Is FBaBr linear or bent?

Let ρ be the departure of the F–Ba–Br angle of FBaBr from 180°, in radians, and model the bend as motion in a whole plane with radius ρ. In cm⁻¹,

H = −0.268∇² + V, V = −2075.8ρ² + 1241.9ρ⁴.

V was fitted to MP2/def2-TZVPP energies along a relaxed scan, cut at ρ = 1.1 to suit the fit (rms error 10 cm⁻¹), and K = 0.268 comes from the mass-weighted length of that path's inner part; the rounded numbers define H. Its levels E(n, ℓ) have n radial nodes and angular momentum ℓ. Bound γ = 1 − 4[E(0,1) − E(0,0)]/[E(1,0) − E(0,0)], which is −1 for a harmonic linear molecule and +1 for a rigidly bent one. All claims are about this model, not about experiment.

Bounds, including derived ones, are rounded outwards (lower ones down, upper ones up). Slacks come from the printed numbers.

V is lowest, −867.41, at an angle of 127.6°. Put t = ρ². The uncertainty relation in sector ℓ is ⟨−∇²⟩⟨t⟩ ≥ (ℓ + 1)², so a line under V(t) gives a bound. V exceeds its tangent at t = b by 1241.9(t − b)². For ℓ = 0, b = 0.8359 gives −867.75 + 2√(0.268·0.40842), so E(0,0) ≥ −868. For ℓ = 1, b = 0.8364 gives −868.79 + 4√(0.268·1.65032), so E(0,1) ≥ −867. For ℓ = 2, b = 0.8371 gives −870.24 + 6√(0.268·3.38898), so E(0,2) ≥ −865.

From above, the radial function ρ^p exp(−kt) has ⟨tʲ⟩ = (p + 1)…(p + j)/(2k)ʲ and kinetic energy 2Kk(1 + ℓ²/p), or 2Kk at ℓ = 0. For ℓ = 0, p = 50 and k = 30.8 give kinetic energy 16.509 and ⟨V⟩ = −1718.601 + 867.958, so E(0,0) ≤ −834.13. For ℓ = 1, p = 50 and k = 30.8 give kinetic energy 16.839 and ⟨V⟩ = −1718.601 + 867.958, so E(0,1) ≤ −833.80. For ℓ = 2, p = 50 and k = 30.8 give kinetic energy 17.830 and ⟨V⟩ = −1718.601 + 867.958, so E(0,2) ≤ −832.81.

Barta's bound, the least local energy Hψ/ψ of a nodeless radial function, can follow the shape of V. The function exp(−46.34t)(1 + 2.11t)^60 has local energy

(−86.0387 − 8771.63t + 9528.47t² − 14249.6t³ + 5529.06t⁴)/(1 + 2.11t)²,

which dips to −835.66 at t = 0.43 and −835.84 at t = 0.86. The table gives its minimum, checked by Sturm's theorem, and each bound's slack, which is its distance to the opposite bound in the last row of the final table, relative to the zero-point energy 33.11.

ℓ | Barta's function | bound | slack | slack of the tangent | slack from above
0 | exp(−46.34t)(1 + 2.11t)^60 | −835.9 | 4.8% | 102% | 0.51%
1 | ρ exp(−46.5t)(1 + 2.05t)^60 | −835.7 | 5.2% | 99.8% | 0.51%
2 | ρ² exp(−46.55t)(1 + 1.99t)^60 | −834.7 | 5.2% | 97% | 0.51%

E(1,0) has a node, so Barta's bound does not reach it. Write V = −1502.699 + 656.38ρ² + 1241.9(ρ² − 1.1)², and replace the square of R = ρ² − 1.1 by RPR ≤ R², where P projects on N states of the oscillator in front, as Bazley and Fox do. That lowers every level and leaves a finite matrix. With Ritz values from above, in N + 1 states:

N | E(0,0) | E(0,1) | E(0,2) | E(1,0) | γ | time
4 | [−1265, −408] | [−1238, −452] | [−1212, −490] | [−1211, −212] | no bound | 10 ms
8 | [−1055, −704] | [−1029, −728] | [−1003, −748] | [−999, −530] | no bound | 20 ms
12 | [−858, −826] | [−842, −830] | [−835.0, −831.4] | [−804, −729] | [−4.1, 1.0] | 20 ms
16 | [−834.38, −834.27] | [−833.987, −833.961] | [−832.995, −832.975] | [−770.6, −768.1] | [0.9736, 0.9830] | 30 ms
20 | [−834.29913, −834.29846] | [−833.96851, −833.96811] | [−832.97757, −832.97743] | [−768.5822, −768.5770] | [0.979851, 0.979919] | 30 ms
24 | [−834.29858, −834.29856] | [−833.96820, −833.96818] | [−832.97747, −832.97746] | [−768.57801, −768.57796] | [0.979890, 0.979894] | 40 ms

So in this model FBaBr is close to the bent limit. Its ground level lies below the barrier to linearity, by about 834 cm⁻¹. E(1,0) − E(0,2), which is zero for an oscillator, lies in [64.399, 64.400].

Gaps and ratios use the printed bounds unless stated. Intermediate decimals and uncertified values are each rounded from full precision. The verdict uses the row N = 24.